Bose–Hubbard model on the honeycomb lattice at filling 1

Each site of the infinite honeycomb lattice holds any number of bosons, n = b†b. A site has 3 neighbours.
H = −Σ_⟨ij⟩ K_ij + Σ u_i, with K_ij = b_i†b_j + h.c. and u = 3n(n − 1).
Bound e, the lowest energy per site at mean density ⟨n⟩ = 1.

Bounds and percentage ranges are rounded outwards (lower ends down, upper ends up). Gaps and other percentages come from the printed numbers.

Anderson's bound writes H as a sum of overlapping cluster Hamiltonians h, each at least its lowest level. Single bonds need no chemical potential here. Each h conserves N = Σ n, so small N can be diagonalized (levels at or near the minimum are rounded down, to certified floors). For the tail of large N, h is bounded by a sum of one-site floors, since ±K_ij ≤ n_i + n_j.
A bond has h = −K₁₂ + (1/3)(u₁ + u₂). On |1, 1⟩, |2, 0⟩ (symmetrized) it is [0, −2; −2, 2]. For N = 0…2 the lowest levels are 0, −1, −1.2361. For whole n the floor is n² − 2n ≥ n − 2 on each end, so h ≥ N − 4, which is at least −1 from N = 3 on. So e ≥ 3/2 × (−1.2361) ≥ −1.855.

For the star of bonds around a site, let h be 0.63u − 0.77n at the centre, plus the mean of 0.37u + 0.24n − 1.5K over its 3 neighbours. For N = 0…7 the lowest levels are 0, −1.31, −1.77, −1.99, −1.9941, −1.744, −1.257, −0.542. For whole n the floor is 1.89n² − 4.16n ≥ n − 3.27 on the centre and 0.37n² − 0.79n ≥ n − 2.1 on each of 3 tips, so h ≥ N − 9.57, which is at least −1.57 from N = 8 on. The stars add up to H with u replaced by u − 0.53n, so e ≥ 0.53 − 1.9941 ≥ −1.465.

Trial states bound e from above. The best Gutzwiller product of one-site states that was found has probabilities P(0), P(1), … ≈ 0.197, 0.618, 0.174, 0.011, <0.001, … with |⟨b⟩| = 0.89. From its unrounded amplitudes, on-site energy 1.2548 and hopping −2.3885 give e ≤ −1.133. Products of clusters of 2 sites, holding 1/3 of the bonds, give −1.165. Those of 4 sites, holding 1/2 of the bonds, give −1.184.

In the table, a cluster's bonds first have equal weights within a class, each with its share of its ends. Then each u, n and bond gets its own weight. The chemical potential is optimized for every entry. Sectors up to the listed N are certified one by one, on symmetric states, which hold the lowest level by Perron–Frobenius. A double star is a bond and every bond that touches it. Gaps from the reweighted bounds to −1.184 are relative to T = 2.40, the size of the hopping energy in the cluster product.
clusters | sites | N ≤ | states in the largest sector | e ≥ (equal) | e ≥ (reweighted) | gap | seconds
bonds | 2 | 24 | 13 | −1.855 | −1.855 | 28% | 0.09
stars | 4 | 8 | 41 | −1.480 | −1.465 | 12% | 0.1
double stars | 6 | 13 | 1428 | −1.409 | −1.379 | 8.1% | 0.8
hexagons | 6 | 11 | 392 | −1.423 | −1.423 | 10% | 0.2

Once averaged over the lattice's symmetries, a state has the same ⟨n⟩, ⟨u⟩ and ⟨K⟩ throughout each class, and reweighting exploits that. The optimum of the equally weighted double stars has these uncertified averages:
part | averages | its best share of the class's u or K
α: 2 sites of degree 3 | ⟨n⟩ = 1.00, ⟨u⟩ = 1.13 | 0.75
β: 4 sites of degree 1 | ⟨n⟩ = 1.00, ⟨u⟩ = 0.94 | 0.25
1 bond α–α | ⟨K⟩ = 1.53 | 0.36
4 bonds α–β | ⟨K⟩ = 1.67 | 0.64
After reweighting, ⟨u⟩ = 1.09 on sites and ⟨K⟩ = 1.64 on bonds. Leaving the weights of n, of u or of the bonds unoptimized gives −1.384, −1.402 or −1.399. With all weights free, also making equivalent sites agree on every P(n) up to n = 4 adds nothing visible. At the reweighted optimum (−1.379) the 6-site cluster has N = 6, and P(n) ≈ 0.174, 0.658, 0.161, 0.007, <0.001, … on a site of degree 3, against 0.191, 0.628, 0.171, 0.010, <0.001, … in the cluster product. Thus −1.379 ≤ e ≤ −1.184, and the Gutzwiller bound is too high by 2.1% to 11% of T.

With the hopping scaled by s, using reweighted double stars:
s | e ≥ | Gutzwiller e ≤ | its largest |⟨b⟩|
1/4 | −0.071 | 0.000 | 0
1/2 | −0.331 | −0.124 | 0.67
3/4 | −0.796 | −0.569 | 0.83
5/4 | −2.017 | −1.752 | 0.92
3/2 | −2.685 | −2.403 | 0.94
2 | −4.069 | −3.761 | 0.96
As e is concave in s, the true hopping energy at s = 1 is at least (−4.069 + 1.184)/1 = −2.885 and at most (−1.184 + 0.331)/0.5 = −1.706.